Testing a 2-RDM bound against second-order perturbation theory: 6 electrons in 7 orbitals of acetylene beside the methyl cation, 2.20 Å apart

Acetylene beside the methyl cation, stacked in parallel 2.20 Å apart (atoms 1 to 4 are the first one's). Its heavy atoms lie in the yz plane. Bond lengths in Å: C1–C2 1.19; C2–H4 1.05. We keep 6 electrons in 7 localized RHF/cc-pVDZ orbitals, and freeze the other 16. Filled in the mean field: 1 = σ(C2–H4), 2 = p(C1) + p(C2) − pz(C5), 3 = πx(C1–C2). Empty: 4 = p(C5), 5 = π*(C1–C2), 6 = π*′(C1–C2), 7 = σ*(C2–H4).

H = Σ h_pq E_pq + ½ Σ (pq|rs)(E_pq E_rs − δ_qr E_ps), where E_pq = a_p†a_q + b_p†b_q, and a and b annihilate up and down electrons. Our bounds are for this finite model, defined by these rounded integrals, with h_pq = h_qp, (pq|rs) = (qp|rs) = (rs|pq) and all others zero. Repulsion integrals under 6 were replaced by their mean field. All energies are in millihartree.
h11 = −3155, h22 = −2707, h33 = −2722, h44 = −1802, h55 = −2413, h66 = −2422, h77 = −2110, h12 = 23, h14 = 17, h16 = −25, h17 = −307, h24 = −332, h26 = 203, h27 = 13, h35 = 229, h36 = −12, h46 = 107, h47 = −17, h56 = −6, h67 = −22
(11|11) = 719, (11|22) = 359, (11|33) = 384, (11|44) = 248, (11|55) = 418, (11|66) = 419, (11|77) = 666, (22|22) = 464, (22|33) = 421, (22|44) = 357, (22|55) = 423, (22|66) = 455, (22|77) = 339, (33|33) = 491, (33|44) = 276, (33|55) = 490, (33|66) = 455, (33|77) = 363, (44|44) = 536, (44|55) = 275, (44|66) = 295, (44|77) = 236, (55|55) = 518, (55|66) = 478, (55|77) = 393, (66|66) = 519, (66|77) = 393, (77|77) = 684
(12|12) = 16, (13|13) = 19, (15|15) = 35, (16|16) = 35, (17|17) = 154, (23|23) = 20, (24|24) = 83, (25|25) = 12, (26|26) = 110, (27|27) = 10, (35|35) = 137, (36|36) = 14, (37|37) = 12, (46|46) = 31, (56|56) = 20, (57|57) = 21, (67|67) = 22
(11|14) = −17, (11|17) = 24, (11|24) = 66, (11|26) = −112, (11|27) = −7, (11|35) = −127, (11|36) = 6, (11|46) = −59, (22|16) = 16, (22|17) = 72, (22|24) = 49, (22|67) = 10, (33|17) = 81, (33|24) = 84, (44|12) = −10, (44|16) = 17, (44|17) = 33, (44|24) = −94, (44|67) = 10, (55|17) = 91, (55|24) = 88, (66|17) = 92, (66|24) = 95, (77|14) = −15, (77|17) = −22, (77|24) = 62, (77|26) = −105, (77|27) = −6, (77|35) = −118, (77|36) = 6, (77|46) = −55
(12|14) = 8, (12|16) = −21, (12|26) = 8, (12|27) = 11, (12|47) = 6, (12|67) = −15, (13|15) = −24, (13|37) = 13, (13|57) = −17, (14|16) = −11, (14|26) = 6, (14|27) = 6, (14|35) = 6, (14|67) = −8, (15|37) = −17, (15|57) = 24, (16|27) = −15, (16|47) = −9, (16|67) = 24, (17|24) = 25, (17|26) = −32, (17|35) = −36, (17|46) = −18, (23|34) = 8, (23|56) = 16, (25|36) = 12, (25|45) = 6, (26|27) = 6, (26|35) = 97, (26|46) = 56, (27|67) = −14, (34|56) = 8, (35|36) = −6, (35|46) = 51, (36|45) = 6, (37|57) = −16, (47|67) = −8

To see why a bound on the energy E of the lowest singlet is loose, we weaken the correlation. Let F = Σ ε_p n_p, where ε is the diagonal of the Fock matrix, and replace H by F + λ(H − F). Does the bound get the energy right to second order in λ, and which conditions make it do so? The variational 2-RDM (two-electron reduced density matrix) lower bound, or bootstrap, is a semidefinite program. Its unknowns are the one- and two-body moments (expectation values), and it minimizes ⟨H⟩ under conditions that the true state meets. The moments that it finds, the minimizer, need not be those of any state. They can be taken real, and averaged over spin rotations. We start with the sum rules ⟨N⟩ = 6, ⟨E_pq N⟩ = 6⟨E_pq⟩ and ⟨S²⟩ = 0, and with ⟨O†O⟩ ≥ 0 for every O that removes two electrons (the P condition), adds two (Q) or moves one (G). At each step we try further conditions, shortlist them by their results, and from that list keep the cheapest that gains at least two thirds as much as the best, as λ → 0 when we aim at weak coupling and otherwise at λ = 1.

For orbital 1, say, α1 = a1†a1, β1 = b1†b1, α1′ = 1 − α1, n1 = E11, m1 = 2 − n1, S1 is its spin, and z1, s1 and d1 project on zero, single and double occupation. A configuration lists the number of electrons in each orbital. The upper bound comes from a trial state, here the lowest singlet eigenvector, at −11027.596. Its main configurations, with their weights rounded down, are 2220000 93.7%, 2200200 1.8%, 2110110 1.6%, 2022000 0.72%, 2020020 0.68%, 0220002 0.57%. Numbers are computed in floating point unless they are called proved. Proved bounds are rounded outwards. Unproved energies and gains can be off by 1 in their last digit, as we round them so that they add up. Working uses the printed numbers, an expectation value given without working uses the unrounded moments, and a 0 may be a small number rounded.

The ε_p = h_pp + Σ_i [2(pp|ii) − (pi|pi)], summed over filled i, are −985, −719, −660, −123, 65, 77 and 450. The mean-field determinant has ⟨H⟩ = −10948.
Second-order perturbation theory lowers the energy by λ² times the sum over excitations of a squared matrix element divided by the rise in F. That is 4(12² − 12·97 + 97²)/1521 ≈ 22.06 for 23→56, 137²/1450 ≈ 12.94 for 33→55, 154²/2870 ≈ 8.26 for 11→77, 110²/1592 ≈ 7.60 for 22→66, 83²/1192 ≈ 5.78 for 22→44, 4(17² − (−17)·(−36) + 36²)/2160 ≈ 1.80 for 13→57, 4(15² − (−15)·(−32) + 32²)/2231 ≈ 1.38 for 12→67, 4(6² − 6·25 + 25²)/2031 ≈ 1.01 for 12→47 and 1.89 for the rest, which add up to 62.72.

At λ = 1, ½ and ¼, the lowest singlet's energy less the determinant's, divided by λ², is −79.596, −69.720 and −65.985. The gaps that P, Q and G leave, divided by λ², are 8.763, 4.990 and 4.022. Their limit as λ → 0 comes from another semidefinite program, for the first- and second-order changes in the moments, and is 3.465. It isn't zero, so P, Q and G get even the second-order energy wrong.

Step 1. We aim at weak coupling, and look at λ = ¼, with the lowest eigenvector there as the trial state. We show a few of the moments, rounded, in units of 10⁻⁵. We mostly pick ones that differ a lot from the trial state's, or that a test below depends on.
moment | meaning | trial state | minimizer
z1 | σ(C2–H4) empty | 25 | 39
m1n5 | holes in σ(C2–H4) times electrons in π*(C1–C2) | 13 | 93
m3n4 | holes in πx(C1–C2) times electrons in p(C5) | 1 | 84
S1·S5 | spin correlation of σ(C2–H4) and π*(C1–C2) | 1 | 4
S1·S7 | spin correlation of σ(C2–H4) and σ*(C2–H4) | −7 | −5
E71² | a pair from σ(C2–H4) to σ*(C2–H4) | −2908 | −3189
E52E63 | electrons from orbital 2 to π*(C1–C2) and from πx(C1–C2) to π*′(C1–C2) | 2349 | 2161
Against the trial state, the minimizer changes the terms of H that move no electrons by +0.271. Among the others, it saves most on moving a pair from σ(C2–H4) to σ*(C2–H4) (−0.108), then two electrons from orbital 2 and πx(C1–C2) to π*(C1–C2) and π*′(C1–C2) (−0.089), then a pair from σ(C2–H4) to π*(C1–C2) (−0.056).
With K = n4 + n5 + n6 + n7 electrons excited, ⟨K(K − 1)⟩/⟨K⟩ would be 1 for double excitations alone. It is 1.00 in the trial state and 1.68 in the minimizer, whose excitations come in larger bunches.

To leading order, a double excitation's probability is the square of its amplitude, the moment that moves two electrons from given filled to given empty spin orbitals. So the sum of those squares, divided by half the number of excited electrons, should be at most 1 to that order. It is 0.998 in the trial state and 1.083 in the minimizer, which gets more amplitude than it pays for in excited electrons.

To find the numbered tests, we scan thousands of simple inequalities at the minimizer, and pick a few that it breaks, favouring short ones with a large estimated gain.

(1) X = β1′ + α7 − α1′ takes integer values, so X(X − 1) ≥ 0.
⟨½X(X − 1)⟩ = ⟨α1′ − α1′β1′ − α1′α7 + β1′α7⟩ = 40.4 − 38.6 − 32.5 + 29.4 = −1.3, which is impossible. The trial state gives 2.37.

(2) W = 3 S1·S7 − S1·S5 vanishes unless σ(C2–H4) has an unpaired electron. If only orbital 7 has one too, W ≥ −9/4, and if only 5 has, W ≥ −¼. If both have, W is ½ in the quartet and −½ ± ½√13 in the doublets. So, rounding down, W ≥ −(19/8) s1.
⟨(19/8) s1 + 3 S1·S7 − S1·S5⟩ = (19/8)(4) + 3(−5) − 4 = −9.5, which is impossible. The trial state gives 11.

Erdahl's T1 condition is ⟨O†O + OO†⟩ ≥ 0 for any sum O of products of three annihilators. The three-body terms cancel. T2 is like T1, but for products of a creator followed by two annihilators. T2′ extends T2 by letting each of its two squares add its own single annihilators, on any of the same orbitals, to O. Braces limit O to some orbitals. Three sets in braces give the orbitals for each of O's three factors. Doublet or quartet limits O to that spin. We can ask that a few orbitals have a positive reduced density matrix, with only the electron numbers and spins that the other orbitals can complete. Its higher moments are new unknowns, shared with any other condition on those orbitals.
A condition's cost is its number of Lagrange multipliers: one for an equation or inequality, and r(r + 1)/2 for each spin block with r rows, which makes 3724 for P, Q and G.
Several candidates are chosen in advance, with each factor on all the filled or all the empty orbitals. They include two blocks of T2′ that we already expect, together, to get the second order right. To search for good orbitals for another condition, we estimate the gains of many choices at the λ that we look at, solve with up to three of the most promising, and list the best at that λ. Other candidates may just take the orbitals of a numbered test. In all we solve with 19 conditions, and list 13.
condition | cost | gap/λ² at 1 | at ½ | at ¼ | as λ → 0
(1) for every choice of orbitals | 42 | 8.588 | 4.829 | 3.837 | 3.258
density matrix of {1,5,7} | 105 | 8.463 | 4.844 | 3.893 | 3.356
T1 on {1,2,3}{1,2,3}{4,5,6,7} | 744 | 7.935 | 4.487 | 3.576 | 3.079
T2 on {4,5,6,7}†{1,2,3}{1,2,3} | 744 | 8.763 | 4.990 | 4.022 | 3.465
T1 on {1,2,4,6,7} | 875 | 6.713 | 3.691 | 2.952 | 2.564
density matrix of {1,2,6,7} | 902 | 7.300 | 3.757 | 2.836 | 2.326
T1 on {1,2,3}{4,5,6,7}{4,5,6,7} | 1347 | 7.173 | 4.202 | 3.517 | 3.156
T2′ on {4,5,6,7}†{1,2,3}{1,2,3} | 1353 | 6.442 | 2.468 | 1.399 | 0.727
T2 on {2,4,5,6}†{5,6}{2,3,4} | 1476 | 7.755 | 4.144 | 3.184 | 2.675
T2′ on {2,5,6}†{2,5,6}{2,3,5,6} | 1602 | 7.577 | 4.183 | 3.275 | 2.770
T2′ on {1,2,3}†{4,5,6,7}{4,5,6,7} | 2124 | 6.317 | 2.407 | 1.357 | 0.730
T2′ on {1,2,3}†{4,5,6,7}{4,5,6,7} plus T2′ on {4,5,6,7}†{1,2,3}{1,2,3} | 3477 | 5.295 | 1.722 | 0.724 | 0.000
doublet T1 | 6328 | 2.995 | 1.193 | 0.893 | 0.821
The cheapest that gets the second order right, to these digits, is T2′ on {1,2,3}†{4,5,6,7}{4,5,6,7} plus T2′ on {4,5,6,7}†{1,2,3}{1,2,3}. We keep T2′ on {4,5,6,7}†{1,2,3}{1,2,3}.

Step 2. We aim at weak coupling, and look at λ = ¼, with the lowest eigenvector there as the trial state.
moment | meaning | trial state | minimizer
m2 | holes in orbital 2 | 237 | 214
z2 | orbital 2 empty | 67 | 70
m3n4 | holes in πx(C1–C2) times electrons in p(C5) | 1 | 104
n4n6 | electrons in p(C5) times electrons in π*′(C1–C2) | 1 | 68
E51² | a pair from σ(C2–H4) to π*(C1–C2) | −853 | −1107
⟨K(K − 1)⟩/⟨K⟩ is 1.62, against 1.00 in the trial state.

The ratio of squared amplitudes to excited pairs is now 0.999.

(3) X = β2′ + α6 − α2′ takes integer values, so X(X − 1) ≥ 0.
⟨½X(X − 1)⟩ = ⟨α2′ − α2′β2′ − α2′α6 + β2′α6⟩ = 107 − 70 − 89 + 46 = −6, which is impossible. The trial state gives 3.7. Mixing in 6/9.7 ≈ 62% of the trial state would repair it, so alone it can close at most that much of the gap.

(4) An orbital that is empty or doubly occupied acts as a spin ½ (Anderson's pseudospin), which adding a pair flips. W = ¼[(n4 − 1)(n6 − 1) + (E46² + E64²)] is a product of the pseudospins of p(C5) and π*′(C1–C2). It is ¼ or −¾ if neither is singly occupied, and otherwise 0. So W ≤ ¼(1 − s6).
⟨¼(1 − s6) − W⟩ = ⟨¼ n4 + ½ d6 − ¼ n4n6 − ½ E64²⟩ = ¼(77) + ½(38) − ¼(68) − ½(68) = −12.75, which is impossible. The trial state gives 2.3.

We solve with 14 conditions, and list 9.
condition | cost | gap/λ² at 1 | at ½ | at ¼ | as λ → 0
(3) alone | 1 | 6.442 | 2.445 | 1.345 | 0.621
density matrix of {4,6} | 15 | 6.330 | 2.350 | 1.284 | 0.608
T1 on {1,2,3}{1,2,3}{4,5,6,7} | 744 | 6.078 | 2.375 | 1.352 | 0.710
density matrix of {1,2,4,6} | 902 | 5.285 | 1.983 | 1.096 | 0.517
T2′ on {1,2,3}†{4,5,6,7}{4,5,6,7} | 2124 | 5.295 | 1.722 | 0.724 | 0.000
T2′ on {2,3,4,5,6}†{2,3}{3,4,6} | 2470 | 5.549 | 2.212 | 1.233 | 0.597
T1 on {1,2,3}{3,4,6,7}{4,5,6,7} | 2496 | 5.174 | 1.894 | 1.056 | 0.577
T1 on {1,2,4,5,6,7} | 2695 | 4.499 | 1.696 | 0.921 | 0.439
T2 on {1,2,3}†{1,2,3}{4,5,6,7} | 3294 | 4.893 | 1.598 | 0.778 | 0.303
The cheapest that gets the second order right, to these digits, is T2′ on {1,2,3}†{4,5,6,7}{4,5,6,7}. We keep T2′ on {1,2,3}†{4,5,6,7}{4,5,6,7}.

Step 3. We aim at full strength, and look at λ = 1. The unit is now 10⁻⁴.
moment | meaning | trial state | minimizer
z1 | σ(C2–H4) empty | 70 | 96
m1m3 | holes in σ(C2–H4) times holes in πx(C1–C2) | 27 | 314
m3n4 | holes in πx(C1–C2) times electrons in p(C5) | 13 | 313
S1·S5 | spin correlation of σ(C2–H4) and π*(C1–C2) | 1 | 28
E62E53 | electrons from orbital 2 to π*′(C1–C2) and from πx(C1–C2) to π*(C1–C2) | −2488 | −2701
Against the trial state, the minimizer changes the terms of H that move no electrons by +8.89. Among the others, it saves most on moving two electrons from orbital 2 and πx(C1–C2) to π*(C1–C2) and π*′(C1–C2) (−3.85).
⟨K(K − 1)⟩/⟨K⟩ is 1.88, against 1.10 in the trial state.

(5) The spin of σ(C2–H4) can't pair fully with orbital 2 and πx(C1–C2) at once. They have spin j ≤ 1, and its product with a spin ½ is at least −(j + 1)/2. So S1·(S2 + S3) ≥ −s1.
⟨s1 + S1·S2 + S1·S3⟩ = 32 + (−32) + (−25) = −25, which is impossible. The trial state gives 13.6.

(6) The spin of π*(C1–C2) can couple to σ(C2–H4) only while that holds one electron, and S1·S5 is −¾ in a singlet and ¼ in a triplet. So S1·S5 ≤ ¼ s1.
⟨¼ s1 − S1·S5⟩ = ¼(32) − 28 = −20, which is impossible. The trial state gives 7.8.

We solve with 9 conditions, and list 7.
condition | cost | gap/λ² at 1 | at ½ | at ¼ | as λ → 0
(6) for every choice of orbitals | 42 | 5.234 | 1.696 | 0.716 | 0.000
density matrix of {1,2,3} | 105 | 5.249 | 1.711 | 0.722 | 0.000
T1 on {1,2,3}{1,2,3}{4,5,6,7} | 744 | 5.078 | 1.616 | 0.672 | 0.000
density matrix of {1,3,5,7} | 902 | 4.128 | 1.311 | 0.549 | 0.000
T2 on {1,2,3}†{1,2,3}{4,5,6,7} | 3294 | 4.291 | 1.267 | 0.529 | 0.000
T1 on {1,2,3,5}{1,2,3,6}{1,2,3,4,5,7} | 3868 | 3.660 | 1.065 | 0.422 | 0.000
T2 on {2,3,4,5,6}†{2,3,5}{3,4,6} | 4475 | 4.551 | 1.419 | 0.585 | 0.000
We keep the density matrix of {1,3,5,7}.

Step 4. We aim at full strength, and look at λ = 1.
moment | meaning | trial state | minimizer
m1m2 | holes in σ(C2–H4) times holes in orbital 2 | 29 | 276
m1n7 | holes in σ(C2–H4) times electrons in σ*(C2–H4) | 280 | 320
m3n4 | holes in πx(C1–C2) times electrons in p(C5) | 13 | 254
S1·S6 | spin correlation of σ(C2–H4) and π*′(C1–C2) | 1 | 21
E62E53 | electrons from orbital 2 to π*′(C1–C2) and from πx(C1–C2) to π*(C1–C2) | −2488 | −2655
Against the trial state, the minimizer changes the terms of H that move no electrons by +7.19. Among the others, it saves most on moving two electrons from orbital 2 and πx(C1–C2) to π*(C1–C2) and π*′(C1–C2) (−3.06), then a pair from orbital 2 to p(C5) (−1.07), then a pair from orbital 2 to π*′(C1–C2) (−1.01).
⟨K(K − 1)⟩/⟨K⟩ is 1.80, against 1.10 in the trial state.

(7) This tests the amplitude for moving a pair from σ(C2–H4) to orbital 2 with the T2 operators u = b2†a1a7 and v = b1†a2a7, writing (u,v) for ⟨u†v + vu†⟩.
(u,u) = ⟨α1β2′α7 + α1′β2α7′⟩ = ⟨α1′ − α1′β2′ − α1′α7 + β2′α7⟩ = 104 − 80 − 82 + 33 = −25, which is already impossible
(v,v) = ⟨β1′α2α7 + β1α2′α7′⟩ = ⟨α2′ − β1′α2′ + β1′α7 − α2′α7⟩ = 285 − 80 + 78 − 37 = 246
(u,v) = ⟨−a2†b2†b1a1⟩ = −32
For O = 7u + v, (O,O) = 49(−25) + 246 + 14(−32) = −1427, which is impossible. The trial state gives 621.

(8) W = S1·S2 − 2 S1·S6 vanishes unless σ(C2–H4) has an unpaired electron. If only orbital 2 has one too, W ≥ −¾, and if only 6 has, W ≥ −½. If both have, W is −¼ in the quartet and ¼ ± ½√7 in the doublets. So, rounding down, W ≥ −(9/8) s1.
⟨(9/8) s1 + S1·S2 − 2 S1·S6⟩ = (9/8)(33) + (−33) − 2(21) ≈ −38, which is impossible. The trial state gives 27. So alone it can close at most 38/65 ≈ 58% of the gap.

We solve with 11 conditions, and list 8.
condition | cost | gap/λ² at 1 | at ½ | at ¼ | as λ → 0
(8) alone | 1 | 4.108 | 1.310 | 0.549 | 0.000
(7) with any coefficients | 3 | 4.032 | 1.284 | 0.536 | 0.000
T1 on {1,2,3}{1,2,3}{4,5,6,7} | 744 | 4.048 | 1.245 | 0.516 | 0.000
T2 on {1,2,3}†{1,2,3}{4,5,6,7} | 3294 | 3.630 | 1.075 | 0.439 | 0.000
quartet T2 on {1,2,4,6}†{1,3,4,5,6,7}{2,3,4,5,6,7} | 3570 | 3.086 | 0.822 | 0.306 | 0.000
T2 on {4,5,6,7}†{1,2,3}{4,5,6,7} | 5832 | 3.648 | 1.001 | 0.378 | 0.000
T2′ on {1,2,4,6}†{1,2,6,7}{2,4,6,7} | 6073 | 3.009 | 0.843 | 0.323 | 0.000
T2 on {1,2,4,6,7}†{1,2,6,7}{2,4,6,7} | 7945 | 2.943 | 0.773 | 0.281 | 0.000
We keep quartet T2 on {1,2,4,6}†{1,3,4,5,6,7}{2,3,4,5,6,7}.

At λ = 1 the gap is now 3.086, and the error in the second-order energy has gone from 3.465 to 0.000. Leaving out each addition in turn would lose 0.400, 0.298, 1.188 and 1.042 at λ = 1. For comparison, P, Q and G would leave 2.883 with all of T1 at a cost of 6958, or 0.356 with all of T2′ at a cost of 74781.

For the conditions that we kept, the Lagrange multipliers write H as a constant plus terms with nonnegative expectation values (a sum-of-squares certificate, too long to print). Rounding them and the trial state, checking in exact arithmetic and rounding the result outwards proves −11030.683 ≤ E ≤ −11027.596.
Evaluating the certificate in the trial state shows where the remaining gap is, rounded so as to add up: 0.253 in P, 0.087 in Q, 1.323 in G, 0.277 in T2′ on {4,5,6,7}†{1,2,3}{1,2,3}, 0.208 in T2′ on {1,2,3}†{4,5,6,7}{4,5,6,7}, 0.265 in the density matrix of {1,3,5,7} and 0.673 in quartet T2 on {1,2,4,6}†{1,3,4,5,6,7}{2,3,4,5,6,7}.